Density-matrix bounds for fumaronitrile (C₄H₂N₂) as the C1–N1 bond stretches, (8e, 8o)

The model geometry is planar C2h, with these bond lengths in Å: C1–N1, C4–N2 1.15; C1–C2, C3–C4 1.41; C2–C3 1.34; C2–H1, C3–H2 1.08. Angles: N1–C1–C2 180°, C3–C4–N2 180°, C1–C2–C3 122°, H1–C2–C3 122°. Dihedral: C1–C2–C3–C4 180°. From there C1–N1 is set to r = 1, 1.15, 1.4, 1.7, 2, 2.3 and 2.9 Å, the pieces moving rigidly. At each point H is the Coulomb Hamiltonian of 8 electrons in the 8 natural orbitals of a ¹A′ CASSCF/6-31G solution, with 16 inner orbitals (14 a′, 2 a″) kept full. This finite model is defined by its integrals in double precision, and its lower bounds say nothing about the continuum.

Orbitals at 1.15 Å (Cs labels; main atomic weights):
1 (a′): σ(C1–C2); C2 2p 40%, C1 2s 28%, C1 2p 22%
2 (a′): σ(C1–N1); N1 2p 59%, C1 2p 22%
3 (a″): π(C1–N1); N1 2p 52%, C1 2p 46%
4 (a′): in-plane π(C1–N1); N1 2p 53%, C1 2p 47%
5 (a′): in-plane π*(C1–N1); C1 2p 51%, N1 2p 47%
6 (a″): π*(C1–N1); C1 2p 48%, N1 2p 47%
7 (a′): σ*(C1–N1, C1–C2); C1 2s 51%, N1 2p 17%
8 (a′): σ*(C1–N1, C1–C2); C1 2p 42%, C2 2p 20%, C2 2s 14%

E(r) is H's lowest singlet eigenvalue, in millihartree (mEh) from −261.372 hartree. The correlation energy will mean its depth below the restricted Hartree–Fock solution of H that is reached from Φ, the closed-shell determinant of these orbitals with most weight in that state. How do the lower bounds hold up along this path, and do MP2 or coupled cluster fall below them?

Energy bounds are rounded outwards (lower ones down, upper ones up), and MP2, CCSD and CCSD(T) energies towards E. The bounds' gaps, and the percentages that follow, come from the printed numbers.

⟨H⟩ is linear in the one- and two-electron density matrices (the moments), so its minimum under conditions that every state obeys is a lower bound, here certified in interval arithmetic. The minimizing moments are called the optimum. With annihilators a, occupations n = a†a and their total N, ⟨B†B⟩ ≥ 0 for any linear combination B of monomials aa (D), a†a† (Q) or a†a (G). For aaa (T1) or a†aa (T2), the three-electron terms cancel in ⟨B†B + BB†⟩ ≥ 0. The moments are spin-invariant, and obey the sum rules ⟨X(N − 8)⟩ = ⟨XS_z⟩ = 0 for X = 1 or a†a.

Full CI gives the trial state Ψ (¹A′), which is numerically exact, so the gaps below are the lower bounds' own slack.
r | natural occupations | weight of Φ | correlation energy | E ≤
1 Å | 1.99 1.99 1.96 1.96 0.04 0.04 0.02 0.01 | 0.95 | 122 | −46.019
1.15 Å | 1.98 1.98 1.94 1.94 0.06 0.06 0.02 0.01 | 0.92 | 148 | −148.000
1.4 Å | 1.98 1.96 1.88 1.88 0.12 0.12 0.05 0.01 | 0.86 | 200 | −95.64
1.7 Å | 1.98 1.90 1.74 1.74 0.26 0.26 0.10 0.01 | 0.72 | 258 | 26.47
2 Å | 1.98 1.76 1.47 1.47 0.53 0.53 0.25 0.01 | 0.47 | 284 | 108.11
2.3 Å | 1.98 1.52 1.22 1.22 0.78 0.78 0.49 0.01 | 0.23 | 321 | 143.440
2.9 Å | 1.99 1.19 1.05 1.05 0.95 0.95 0.81 0.01 | 0.10 | 368 | 158.306

Lower bounds, with each gap as a share of the correlation energy:
r | DQ | DQG | DQG+T1 | DQG+T1+T2
1 Å | −590 (446%) | −57.05 (9.0%) | −49.77 (3.1%) | −46.554 (0.44%)
1.15 Å | −871 (489%) | −161.90 (9.4%) | −153.41 (3.7%) | −148.961 (0.65%)
1.4 Å | −1174 (539%) | −116.3 (10%) | −105.19 (4.8%) | −97.89 (1.1%)
1.7 Å | −1471 (580%) | −1.6 (11%) | 11.53 (5.8%) | 21.85 (1.8%)
2 Å | −1705 (638%) | 77.9 (11%) | 93.84 (5.0%) | 103.08 (1.8%)
2.3 Å | −1872 (628%) | 120.7 (7.1%) | 135.83 (2.4%) | 141.493 (0.61%)
2.9 Å | −2105 (615%) | 149.92 (2.3%) | 157.148 (0.31%) | 158.126 (0.049%)
mean seconds | 0.4 | 0.7 | 1.5 | 9.7

Next is the DQG optimum, uncertified. An eigenvalue is the least value of a condition's mean square over B with coefficients of norm 1 (– if above −10⁻⁵).
r | DQG gap | largest difference from Ψ's occupations | T1 eigenvalue | T2 eigenvalue | gap closed by T1
1 Å | 11.031 | 0.0052 | −0.0043 | −0.0061 | 66%
1.15 Å | 13.90 | 0.0086 | −0.0060 | −0.0081 | 61%
1.4 Å | 20.66 | 0.017 | −0.0088 | −0.012 | 54%
1.7 Å | 28.07 | 0.012 | −0.023 | −0.032 | 47%
2 Å | 30.21 | 0.024 | −0.045 | −0.056 | 53%
2.3 Å | 22.74 | 0.094 | −0.080 | −0.095 | 67%
2.9 Å | 8.386 | 0.078 | −0.066 | −0.10 | 86%

At 1.15 Å, Ψ has the leading weights |22220000⟩ 0.922, |22111100⟩ 0.019, |22202000⟩ 0.016 (digits are occupations of that point's natural orbitals, in order). The DQG optimum violates T1, for example on orbitals 1 [σ(C1–C2)], 5 [in-plane π*(C1–N1)] and 7, 8 [σ*(C1–N1, C1–C2)]. Take B₁ = a₇↑a₅↑a₁↓ and B₂ = a₈↑a₅↑a₁↓ (braces are anticommutators).
rounded mean of | Ψ | DQG
{B₁†, B₁} = n₁↓n₅↑n₇↑ + (1−n₁↓)(1−n₅↑)(1−n₇↑) = 1 − n₁↓ − n₅↑ − n₇↑ + n₁↓n₅↑ + n₁↓n₇↑ + n₅↑n₇↑ | 0.0050 | 0.0023
{B₂†, B₂} = n₁↓n₅↑n₈↑ + (1−n₁↓)(1−n₅↑)(1−n₈↑) | 0.0040 | 0.0007
{B₁†, B₂} = [n₁↓n₅↑ − (1−n₁↓)(1−n₅↑)]a†₇↑a₈↑ = −(1 − n₁↓ − n₅↑)a†₇↑a₈↑ | 0.0034 | 0.0029
In the last column the cross term's size exceeds the Cauchy–Schwarz limit √(0.0023×0.0007) = 0.0013. For B = B₁ − B₂, ⟨B†B + BB†⟩ = 0.0023 + 0.0007 − 2×0.0029 = −0.0028, against 0.0022 in Ψ. Alone, this 2×2 block gives E ≥ −161.86, closing 0.3% of the gap.

That optimum also violates T2, for example on orbitals 1 [σ(C1–C2)], 4 [in-plane π(C1–N1)] and 7, 8 [σ*(C1–N1, C1–C2)]. Take B₁ = a†₄↓a₇↑a₁↑ and B₂ = a†₄↓a₈↑a₁↑.
rounded mean of | Ψ | DQG
{B₁†, B₁} = n₁↑(1−n₄↓)n₇↑ + (1−n₁↑)n₄↓(1−n₇↑) = n₄↓ − n₁↑n₄↓ + n₁↑n₇↑ − n₄↓n₇↑ | 0.0066 | 0.0057
{B₂†, B₂} = n₁↑(1−n₄↓)n₈↑ + (1−n₁↑)n₄↓(1−n₈↑) | 0.0040 | 0.0008
{B₁†, B₂} = [n₁↑(1−n₄↓) − (1−n₁↑)n₄↓]a†₇↑a₈↑ = (n₁↑ − n₄↓)a†₇↑a₈↑ | 0.0036 | 0.0034
In the last column the cross term's size exceeds the Cauchy–Schwarz limit √(0.0057×0.0008) = 0.0021. For B = B₁ − 2B₂, ⟨B†B + BB†⟩ = 0.0057 + 4×0.0008 − 4×0.0034 = −0.0047, against 0.0082 in Ψ. Alone, this 2×2 block gains next to nothing.

At 2 Å, where the DQG gap is largest in mEh, Ψ has the leading weights |22220000⟩ 0.467, |22020200⟩ 0.104, |22111100⟩ 0.104. The DQG optimum violates T1, for example on orbitals 2 [σ(C1–N1)], 3 [π(C1–N1)], 4 [in-plane π(C1–N1)], 5 [in-plane π*(C1–N1)] and 7 [σ*(C1–N1)]. Take B₁ = a₅↑a₄↑a₃↑ and B₂ = a₇↑a₃↑a₂↑.
rounded mean of | Ψ | DQG
{B₁†, B₁} = n₃↑n₄↑n₅↑ + (1−n₃↑)(1−n₄↑)(1−n₅↑) = 1 − n₃↑ − n₄↑ − n₅↑ + n₃↑n₄↑ + n₃↑n₅↑ + n₄↑n₅↑ | 0.017 | 0.010
{B₂†, B₂} = n₂↑n₃↑n₇↑ + (1−n₂↑)(1−n₃↑)(1−n₇↑) | 0.018 | 0.001
{B₁†, B₂} = −[n₃↑ + (1−n₃↑)]a†₄↑a†₅↑a₇↑a₂↑ = −a†₄↑a†₅↑a₇↑a₂↑ | −0.007 | −0.016
In the last column the cross term's size exceeds the Cauchy–Schwarz limit √(0.010×0.001) = 0.003. For B = B₁ + B₂, ⟨B†B + BB†⟩ = 0.010 + 0.001 − 2×0.016 = −0.021, against 0.021 in Ψ. Alone, this 2×2 block gives E ≥ 78.2, closing 1.0% of the gap.

That optimum also violates T2, for example on orbitals 2 [σ(C1–N1)], 3 [π(C1–N1)], 4 [in-plane π(C1–N1)], 5 [in-plane π*(C1–N1)], 6 [π*(C1–N1)] and 7 [σ*(C1–N1)]. Take B₁ = a†₅↓a₆↑a₂↑, B₂ = a†₄↓a₃↑a₂↑ and B₃ = a†₅↓a₇↑a₃↑.
rounded mean of | Ψ | DQG
{B₁†, B₁} = n₂↑(1−n₅↓)n₆↑ + (1−n₂↑)n₅↓(1−n₆↑) = n₅↓ − n₂↑n₅↓ + n₂↑n₆↑ − n₅↓n₆↑ | 0.147 | 0.195
{B₂†, B₂} = n₂↑n₃↑(1−n₄↓) + (1−n₂↑)(1−n₃↑)n₄↓ | 0.120 | 0.135
{B₃†, B₃} = n₃↑(1−n₅↓)n₇↑ + (1−n₃↑)n₅↓(1−n₇↑) | 0.086 | 0.035
{B₁†, B₂} = [n₂↑ + (1−n₂↑)]a†₄↓a†₆↑a₅↓a₃↑ = a†₄↓a†₆↑a₅↓a₃↑ | −0.043 | −0.076
{B₁†, B₃} = [(1−n₅↓) + n₅↓]a†₂↑a†₆↑a₇↑a₃↑ = a†₂↑a†₆↑a₇↑a₃↑ | −0.075 | −0.089
{B₂†, B₃} = −[n₃↑ + (1−n₃↑)]a†₂↑a†₅↓a₇↑a₄↓ = −a†₂↑a†₅↓a₇↑a₄↓ | 0.015 | −0.016
For B = B₁ + B₂ + 2B₃, the last column gives ⟨B†B + BB†⟩ = 0.195 + 0.135 + 4×0.035 − 2×0.076 − 4×0.089 − 4×0.016 = −0.102, against 0.285 in Ψ. Alone, this 3×3 block gives E ≥ 78.1, closing 0.7% of the gap.

At 2.9 Å, Ψ has the leading weights |22111100⟩ 0.107, |22220000⟩ 0.097, |21211010⟩ 0.083. The DQG optimum violates T1, for example on orbitals 2 [σ(C1–N1)], 3 [π(C1–N1)], 6 [π*(C1–N1)] and 7 [σ*(C1–N1)]. Take B₁ = a₆↑a₂↓a₂↑, B₂ = a₇↑a₃↓a₂↑ and B₃ = a₇↓a₃↑a₂↑.
rounded mean of | Ψ | DQG
{B₁†, B₁} = n₂↑n₂↓n₆↑ + (1−n₂↑)(1−n₂↓)(1−n₆↑) = 1 − n₂↑ − n₂↓ − n₆↑ + n₂↑n₂↓ + n₂↑n₆↑ + n₂↓n₆↑ | 0.334 | 0.409
{B₂†, B₂} = n₂↑n₃↓n₇↑ + (1−n₂↑)(1−n₃↓)(1−n₇↑) | 0.157 | 0.061
{B₃†, B₃} = n₂↑n₃↑n₇↓ + (1−n₂↑)(1−n₃↑)(1−n₇↓) | 0.051 | −0.005
{B₁†, B₂} = [n₂↑ + (1−n₂↑)]a†₂↓a†₆↑a₇↑a₃↓ = a†₂↓a†₆↑a₇↑a₃↓ | 0.214 | 0.172
{B₁†, B₃} = [n₂↑ + (1−n₂↑)]a†₂↓a†₆↑a₇↓a₃↑ = a†₂↓a†₆↑a₇↓a₃↑ | −0.104 | −0.041
{B₂†, B₃} = [n₂↑ + (1−n₂↑)]a†₃↓a†₇↑a₇↓a₃↑ = a†₃↓a†₇↑a₇↓a₃↑ | −0.051 | 0.018
The last column's −0.005 for B₃ is already impossible, and the cross terms make it worse. For B = B₁ − 2B₂ + 2B₃, ⟨B†B + BB†⟩ = 0.409 + 4×0.061 − 4×0.005 − 4×0.172 − 4×0.041 − 8×0.018 = −0.363, against 0.302 in Ψ. Alone, this 3×3 block, the better of two tried, gives E ≥ 149.99, closing 0.8% of the gap.

MP2, CCSD (iterated from the CISD amplitudes) and CCSD(T) are floating-point values for the same H, on the restricted Hartree–Fock solution that Φ relaxes to. A value below a lower bound is marked with the first rung that shows it. A – means that the method was not run, the reference being too poor, or did not converge. Unmarked values lie above E.
r | HOMO–LUMO gap (hartree) | MP2 | CCSD | CCSD(T)
1 Å | 1.01 | −36.8 | −45.04 | −45.23
1.15 Å | 0.82 | −142.9 | −146.04 | −146.31
1.4 Å | 0.60 | −106.2 < DQG+T1 | −90.4 | −91.1
1.7 Å | 0.45 | 115.5 | 37.4 | 11.2 < DQG+T1
2 Å | 0.34 | 268.9 | 134.6 | −21.1 < DQG
2.3 Å | 0.26 | 326.5 | 199.9 | 120.3 < DQG
2.9 Å | 0.18 | 366.9 | – | –
MP2 is below this H's exact energy at 1.4 Å, by at least −97.89 − (−106.2) = 8.31 mEh (4.2% of the correlation energy). CCSD(T) is below this H's exact energy at 1.7 Å, 2 Å and 2.3 Å, at 2 Å by at least 103.08 − (−21.1) = 124.18 mEh (44% of the correlation energy).

One point's lower bound and another's upper bound enclose E(2.9 Å) − E(1.15 Å), which the trial energies put at 306.306.
conditions | at least | at most | width over that
DQG | 149.92 − (−148.000) = 297.92 | 158.306 − (−161.90) = 320.206 | 7.3%
DQG+T1 | 157.148 − (−148.000) = 305.148 | 158.306 − (−153.41) = 311.716 | 2.1%
DQG+T1+T2 | 158.126 − (−148.000) = 306.126 | 158.306 − (−148.961) = 307.267 | 0.37%
DQG proves that 1.15 Å is the lowest of these points in this orbital space, whereas DQ cannot rule out 1 Å, 1.4 Å, 1.7 Å, 2 Å, 2.3 Å or 2.9 Å.